Two-photon Rabi model: which of two sectors lies lower

A doublet (σz = ±1, σ₊ = σ₋† = |↑⟩⟨↓|) couples to an untruncated oscillator a. In units of a's quantum,
H = a†a + 0.5σz + 0.1(a² + a†²)(σ₊ + σ₋).
E₁ is the lowest energy among the states that H connects to |0,↓⟩ (no quanta), and E₂ the same for |1,↓⟩. Enclose E₂ − E₁.

Bounds are rounded outwards (lower ones down, upper ones up), and pivots are rounded down. Gaps come from the printed numbers.

First sector. a²σ₊ annihilates |0,↓⟩, and a†²σ₊ and a†²σ₋ alternately generate |0,↓⟩, |2,↑⟩, |4,↓⟩, |6,↑⟩, |8,↓⟩, …. In this chain d(n) = ⟨n|H|n⟩ and β(n) = ⟨n−1|H|n⟩², counting sites from 0.
|4j,↓⟩: d(2j) = 4j − 0.5, β(2j) = 0.01(4j)(4j−1).
|4j+2,↑⟩: d(2j+1) = (4j+2) + 0.5 = 4j + 2.5, β(2j+1) = 0.01(4j+2)(4j+1).
Thus d = −0.5, 2.5, 3.5, 6.5, 7.5, 10.5, 11.5, 14.5, … and β = 0, 0.02, 0.12, 0.3, 0.56, 0.9, 1.32, 1.82, ….

Second sector. a²σ₊ annihilates |1,↓⟩, and a†²σ₊ and a†²σ₋ alternately generate |1,↓⟩, |3,↑⟩, |5,↓⟩, |7,↑⟩, |9,↓⟩, ….
|4j+1,↓⟩: d(2j) = (4j+1) − 0.5 = 4j + 0.5, β(2j) = 0.01(4j+1)(4j).
|4j+3,↑⟩: d(2j+1) = (4j+3) + 0.5 = 4j + 3.5, β(2j+1) = 0.01(4j+3)(4j+2).
Thus d = 0.5, 3.5, 4.5, 7.5, 8.5, 11.5, 12.5, 15.5, … and β = 0, 0.06, 0.2, 0.42, 0.72, 1.1, 1.56, 2.1, ….

In the first sector, ψ = (20, −1) has Σψ² = 401 and Σdψ² = −200 + 2.5 = −197.5, and the links subtract 2(20√0.02) ≥ 5.65, so ⟨H⟩ ≤ (−197.5 − 5.65)/401 ≤ −0.506. For any weight q > 0, a link can lower the energy by at most qψ(n)² + (β/q)ψ(n−1)², by a completed square. So H ≥ diag R, with R(n) = d(n) − q(n) − β(n+1)/q(n+1) and q(0) = 0. In the second sector, q(2j) = 0.625(4j+1) and q(2j+1) = 0.625(4j+3) give, for n ≥ 1,
R(2j) = 4j + 0.5 − 0.625(4j+1) − 0.016(4j+2) = 1.436j − 0.157,
R(2j+1) = 4j + 3.5 − 0.625(4j+3) − 0.016(4j+4) = 1.436j + 1.561.
Beyond site 3, R(n) ≥ R(4) = 2.715 ≥ x = 0.478, so there the pivots of H − x, eliminated inwards by p(n) = d(n) − x − β(n+1)/p(n+1), are at least q(n). From q(4) = 5.625, rounding down:
p(3): 7.022 − 0.72/5.625 → 6.894
p(2): 4.022 − 0.42/6.894 → 3.961
p(1): 3.022 − 0.2/3.961 → 2.971
p(0): 0.022 − 0.06/2.971 → 0.001
All are positive, so E₂ ≥ 0.478 > −0.506 ≥ E₁.

Conversely, for E₂, ψ = (50, −4) has Σψ² = 2516 and Σdψ² = 1250 + 56 = 1306, and the links subtract 2(200√0.06) ≥ 97.9, so ⟨H⟩ ≤ (1306 − 97.9)/2516 ≤ 0.481. For E₁, q(2j) = 0.8(4j) and q(2j+1) = 0.8(4j+2) give
R(2j) = 4j − 0.5 − 0.8(4j) − 0.0125(4j+1) = 0.75j − 0.5125,
R(2j+1) = 4j + 2.5 − 0.8(4j+2) − 0.0125(4j+3) = 0.75j + 0.8625.
Beyond site 3, R(n) ≥ R(4) = 0.9875 ≥ x = −0.508, and from q(4) = 6.4:
p(3): 7.008 − 0.56/6.4 → 6.92
p(2): 4.008 − 0.3/6.92 → 3.964
p(1): 3.008 − 0.12/3.964 → 2.977
p(0): 0.008 − 0.02/2.977 → 0.001
Hence 0.984 ≤ E₂ − E₁ ≤ 0.481 + 0.508 = 0.989.

With more digits, and the two gaps' sum relative to the splitting of about 0.987:
last site kept | E₁ | E₂ | both gaps/splitting | decided | time
1 | [−0.506736, −0.506651] | [0.47970, 0.48014] | 5.3e-4 | yes | 7 ms
2 | [−0.5067198, −0.5067186] | [0.4797928, 0.4798011] | 9.6e-6 | yes | 6 ms
3 | [−0.5067194319, −0.5067194225] | [0.479795869, 0.479795965] | 1.1e-7 | yes | 7 ms
So 0.98651529 ≤ E₂ − E₁ ≤ 0.98651540 from the last row, against 1 without the coupling. The last row's upper states have ⟨a†a⟩ ≈ 0.00457 and ⟨σz⟩ ≈ −0.995, against ⟨a†a⟩ ≈ 1.01 and ⟨σz⟩ ≈ −0.986 (uncertified).

With the couplings scaled by λ:
λ | E₂ − E₁
0.25 | [0.999, 1.000]
0.5 | [0.996, 0.997]
0.75 | [0.992, 0.993]
1 | [0.986, 0.987]
1.25 | [0.978, 0.979]
1.5 | [0.969, 0.970]
2 | [0.944, 0.945]